Twelve s and d bosons between the U(5), O(6) and SU(3) limits: the lowest L = 8 level

In the interacting boson model of a nucleus, twelve bosons occupy one s and five d states. With n_d the number of d bosons, d̃_m = (−1)^m d_(−m) and T_k = [d† × d̃] coupled to rank k,
H = 60 n_d − Q·Q, Q = d†s + s†d̃ − 0.6 (√7/2) T₂,
in units of the quadrupole strength. Bound E, the lowest energy with angular momentum L = 8.

After allowing for any numerical error, bounds are rounded outwards (lower ones down, upper ones up), and gaps come from the printed numbers. In the pair matrices, diagonal elements are rounded down, and the others away from zero.

Q = 0.4 Q′ + 0.6 Q″ mixes generators of O(6) and SU(3), so Q·Q = 0.4 Q′·Q′ + 0.6 Q″·Q″ − 0.42 T₂·T₂. In the labels σ of O(6) and τ of O(5), Q′·Q′ = σ(σ + 4) − τ(τ + 3), while Q″·Q″ = C/2 − 3L(L + 1)/8 with the SU(3) Casimir C = λ² + μ² + λμ + 3λ + 3μ, and T₂·T₂ = [4n_d(n_d + 5) − 4τ(τ + 3) + L(L + 1)]/14. So at L = 8, H = f − 0.4 σ(σ + 4) − 0.3 C, with f = 60.6 n_d + 0.12 n_d² + 0.28 τ(τ + 3) + 18.36, and E is at least the sum of the parts' minima. This L allows τ = 4, 5, 6, 7, 8, … with n_d = τ, τ + 2, …, and f is least at n_d = 4, τ = 4. With σ ≤ 12 and C ≤ 24·27 (at λ = 24, μ = 0), E ≥ 270.52 − 76.8 − 194.4 ≥ −0.68. The first two parts both conserve τ, and together are tridiagonal in n_d, since σ(σ + 4) = 12·16 − P†P with P = d̃·d̃ − s². At τ = 4 the diagonal is (216.12, 339.72, 470.68, 609, 754.68) and the off-diagonal −0.4·(√1456, √1800, √1224, √304), with no eigenvalue below 214.24. Next, τ = 5 has none below 273.98, τ = 6 none below 335.36 and τ = 7 none below 398.34, nor do the remaining τ. So E ≥ 214.24 − 194.4 ≥ 19.84.

H is also a sum over 66 pairs, once one-body terms are shared among 11 partners. On the pair states (s², d²) of spin 0, (sd, d²) of spin 2 and d² of spin 4, the pair Hamiltonian, rounded so that its lowest eigenvalues can only fall, is [−0.9091, −4.4722; −4.4722, 9.3527], [2.8518, 2.245; 2.245, 10.8827] and 10.2527, with lowest eigenvalues ≥ −2.5846, 2.2668 and 10.2527. So E ≥ 66·(−2.5846) ≥ −170.59. Fixing ⟨L·L⟩ = 72 gives −17.36. That optimum is no state, since its unrounded moments give ⟨|d†s − s†d̃|²⟩ ≈ −34.

Squares of one-body operators can't be negative, so they can be subtracted from H first, as can any multiple of L·L − 72, which vanishes in this sector. The best choice, rounded, is O₁†·O₁ + 1.2 (L·L − 72), with O₁ = −0.4 d†s + 1.6 s†d̃ + 0.1 (√7/2) T₂. The pair matrices become [0.2545, −1.61; −1.61, 23.249], [0.4793, 2.0205; 2.0205, 17.6215] and 0.174, with lowest eigenvalues ≥ 0.1423, 0.2443 and 0.174. So E ≥ 66·0.1423 ≥ 9.39. Unrounded, the bound is 10.12. Reoptimized, it falls to −17.36 without the squares of rank 2, while any other one kind can be left out to these digits.

The lowest L = 8 states of the three symmetry limits, and diagonalization (186 states), give upper bounds. The relaxations' moments are uncertified.
source | bound on E | ⟨n_d⟩ | ⟨n_d²⟩ | ⟨Q·Q⟩
U(5) vibrator | ≤ 127.33 | 4.00 | 16.00 | 112.68
O(6) γ-soft rotor | ≤ 194.26 | 6.15 | 40.23 | 174.98
SU(3) rotor | ≤ 267.55 | 8.17 | 69.18 | 222.89
diagonalization | ≤ 104.17 | 4.42 | 20.18 | 161.11
with squares (40 ms) | ≥ 10.12 | 1.70 | 18.21 | 92.07
pairs and L·L (20 ms) | ≥ −17.36 | 2.11 | 25.38 | 144.24
So 19.84 ≤ E ≤ 104.17, with the lower bound from the tridiagonal matrices. Relative to the quadrupole energy 161.11, the gaps are 65% for the separate Casimirs, 52% for the tridiagonal bound, 75% for pairs with ⟨L·L⟩ fixed and 58% with squares. Those last two fix only the mean of L·L, and mixing 3/25 of the true L = 24 level into the L = 0 one meets that at the energy (3/25)·676.68 + (22/25)·(−75.65) ≈ 14.63, which no positivity condition could exclude.

Two lower bounds and the upper bound, for even L up to 8:
L | tridiagonal | with squares | E ≤
0 | −220.34 | −76.12 | −75.65
2 | −166.02 | −69.04 | −37.80
4 | −107.84 | −52.35 | 4.65
6 | −45.88 | −25.95 | 52.01
8 | 19.84 | 10.12 | 104.17
E(2) − E(0) lies between 6.61 and 38.32, and the ratio [E(4) − E(0)]/[E(2) − E(0)] between 0.61 and 12.15.